Moment hierarchy for the spin-2 Heisenberg model on the rhombohedral lattice, J = (1, 0.5)

Spins 2 sit on the infinite rhombohedral lattice (triangular layers in ABC stacking). Its 3D cell has one site (A), and A(1,−1,0) is A shifted by (1,−1,0) cells. Each cell's six bonds form two symmetry classes:
class 1, J₁ = 1: A–A(1,−1,0), A–A(1,0,1), A–A(0,1,1) (in a layer, making sheets)
class 2, J₂ = 0.5: A–A(1,0,0), A–A(0,1,0), A–A(0,0,1) (between layers, making a connected net)
H = Σ J Sᵢ·Sⱼ counts each bond once, with ħ = 1. Bound the ground-state energy per site, e.

Bounds and proved ranges are rounded outwards (lower ends down, upper ends up). Gaps and percentages come from the printed numbers.

Let c₁, c₂ be the means of ⟨S·S⟩ over each class. Then e = 3c₁ + 1.5 c₂. Adding angular momenta shows 3c₁ ≥ −9 on a triangle (A, A(1,−1,0), A(0,−1,−1)) and 3c₁ + 3c₂ ≥ −12 on a tetrahedron (A, A(1,0,0), A(0,1,0), A(0,0,−1)). Multiplying by 0.5 and 0.5 and summing gives e ≥ −10.5000.

Any state bounds e from above. These repeat a unit along the given cell vectors, perhaps with commuting or disjoint gates on top, so that interval arithmetic can evaluate them on the infinite lattice.
optimized unit | repeated by | e ≤
seven unentangled spins | (1,2,1) (1,0,2) (1,−1,−1) | −6.3840
seven spins with 42 commuting gates exp(−iθSᶻSᶻ), one a bond, in local axes | (1,2,1) (1,0,2) (1,−1,−1) | −6.8971
one 6-site and one 1-site cluster | (1,2,1) (1,0,2) (1,−1,−1) | −6.6398
one 6-site and one 1-site cluster joined by three 2-site gates | (1,2,1) (1,0,2) (1,−1,−1) | −6.7574

The matrix ⟨P†Q⟩ over any list of operators is positive semidefinite in every state. A ground state averaged over symmetries keeps its energy, so entries can be equated under translations and 12 point operations, and many vanish or coincide by spin symmetries and time reversal. Optimizing over the remaining entries, or moments, is a semidefinite program, whose dual certificate is verified in interval arithmetic. The list is centred on A, with 1 included, and reach is the sum of an operator's sites' distances from the centre, in bonds. For example, with A, A(1,−1,0), A(1,0,0) as sites 0 to 2, the matrix's real part, summed over components, includes
P \ Q | S₀ | S₁ | S₂ | iS₀×S₁ | iS₀×S₂
S₀ | 6 | c₁ | c₂ | −c₁ | −c₂
S₁ | c₁ | 6 | c₂ | c₁ | 0
S₂ | c₂ | c₂ | 6 | 0 | c₂
iS₀×S₁ | −c₁ | c₁ | 0 | 36 − c₁ − ⟨(S₀·S₁)²⟩ | 6c₂ − Re⟨(S₀·S₁)(S₀·S₂)⟩
iS₀×S₂ | −c₂ | 0 | c₂ | 6c₂ − Re⟨(S₀·S₁)(S₀·S₂)⟩ | 36 − c₂ − ⟨(S₀·S₂)²⟩

rung | operators added (how many) | moments | e ≥ | relative gap to −6.8971 | uncertified c₁, c₂ | seconds
1 | Sᵢ to reach 1 (13) | 8 | −9.7501 | 41% | −2.75, −1.00 | <0.1
2 | Sᵢ to reach 3 (147) | 97 | −9.7501 | 41% | −2.75, −1.00 | 0.1
3 | Sᵢ·Sⱼ on bonds to reach 3 (120) | 290 | −9.7501 | 41% | −2.75, −1.00 | 0.3
4 | Sᵢ×Sⱼ on bonds to reach 2 (36) | 350 | −7.7307 | 12% | −2.14, −0.87 | 0.7
5 | rank-2 SᵢSⱼ on bonds to reach 2 (36) | 350 | −7.7305 | 12% | −2.14, −0.87 | 0.6
6 | products of spins two steps apart to reach 2 (252) | 1222 | −7.5263 | 9.1% | −2.09, −0.84 | 3
7 | Sᵢ·Sⱼ on bonds to reach 4 (216); Sᵢ×Sⱼ on bonds to reach 4 (216); rank-2 SᵢSⱼ on bonds to reach 4 (216) | 3296 | −7.4851 | 8.5% | −2.09, −0.80 | 30
Rank 2 is the symmetric traceless part of the tensor product, and pairs two steps apart get all three products.

Starting from rung 6's −7.5263, each group of operators is either dropped or extended by one shell, and the extensions' gains were used to choose rung 7:
operators | e ≥ if dropped | next reach (how many) | moments | e ≥ if extended
Sᵢ | −9.2570 | not run | – | –
Sᵢ·Sⱼ on bonds | −7.6701 | 4 (216) | 1708 | −7.5263
Sᵢ×Sⱼ on bonds | −7.6701 | 3 (120) | 1857 | −7.4882
rank-2 SᵢSⱼ on bonds | −7.5266 | 3 (120) | 1857 | −7.5263
products of spins two steps apart | −7.7305 | not run | – | –
Dropping Sᵢ costs most, 1.7307 or 275% of that rung's gap. Of the extensions that were run, that of Sᵢ×Sⱼ on bonds gains most, 0.0381 or 6.1% of that rung's gap. Adding Sᵢ×Sⱼ on bonds gained 2.0194 at first, but only 0.1438 of that is lost by dropping them now.

Rung 7 raises the −10.5000 worked out above to −7.4851, with a separate certificate that isn't printed. So −7.4851 ≤ e ≤ −6.8971, which is 0.5131 to 1.1011 below the unentangled state's −6.3840. Minimizing and maximizing a mean under rung 6 and e ≤ −6.8971 bounds it too.
symmetry-averaged mean | rung 7, uncertified | best trial state | proved range
c₁ | −2.093 | −1.951 | −2.293 to −1.488
c₂ | −0.804 | −0.696 | −1.621 to −0.013
S·S on A–A(1,1,1) (2 steps) | 1.412 | not run | −0.109 to 3.707
S·S on A–A(1,1,0) (2 steps) | 0.102 | not run | −1.297 to 1.419
S·S on A–A(2,1,1) (3 steps) | −0.429 | not run | −1.758 to 0.781
S·S on A–A(2,−2,1) (3 steps) | −1.430 | not run | −2.260 to 0.227

At other values of J₂, rung 6 and a state with commuting gates, its repeating unit and angles chosen afresh for each row, give these bounds, beside the rung's uncertified means:
J₂ | e ≥ | e ≤ | relative gap | c₁ | c₂ | S·S on A–A(1,1,1)
−0.1 | −6.9038 | −6.5099 | 6.1% | −2.28 | 0.18 | −0.35
0.1 | −6.9038 | −6.5099 | 6.1% | −2.28 | −0.18 | 0.35
0.3 | −7.1161 | −6.6315 | 7.3% | −2.21 | −0.52 | 1.02
0.7 | −8.1202 | −7.4031 | 9.7% | −1.91 | −1.14 | 1.66
0.9 | −8.8868 | −8.2473 | 7.8% | −1.69 | −1.42 | 1.89
1.3 | −10.9262 | −10.0031 | 9.2% | −1.05 | −1.99 | 1.68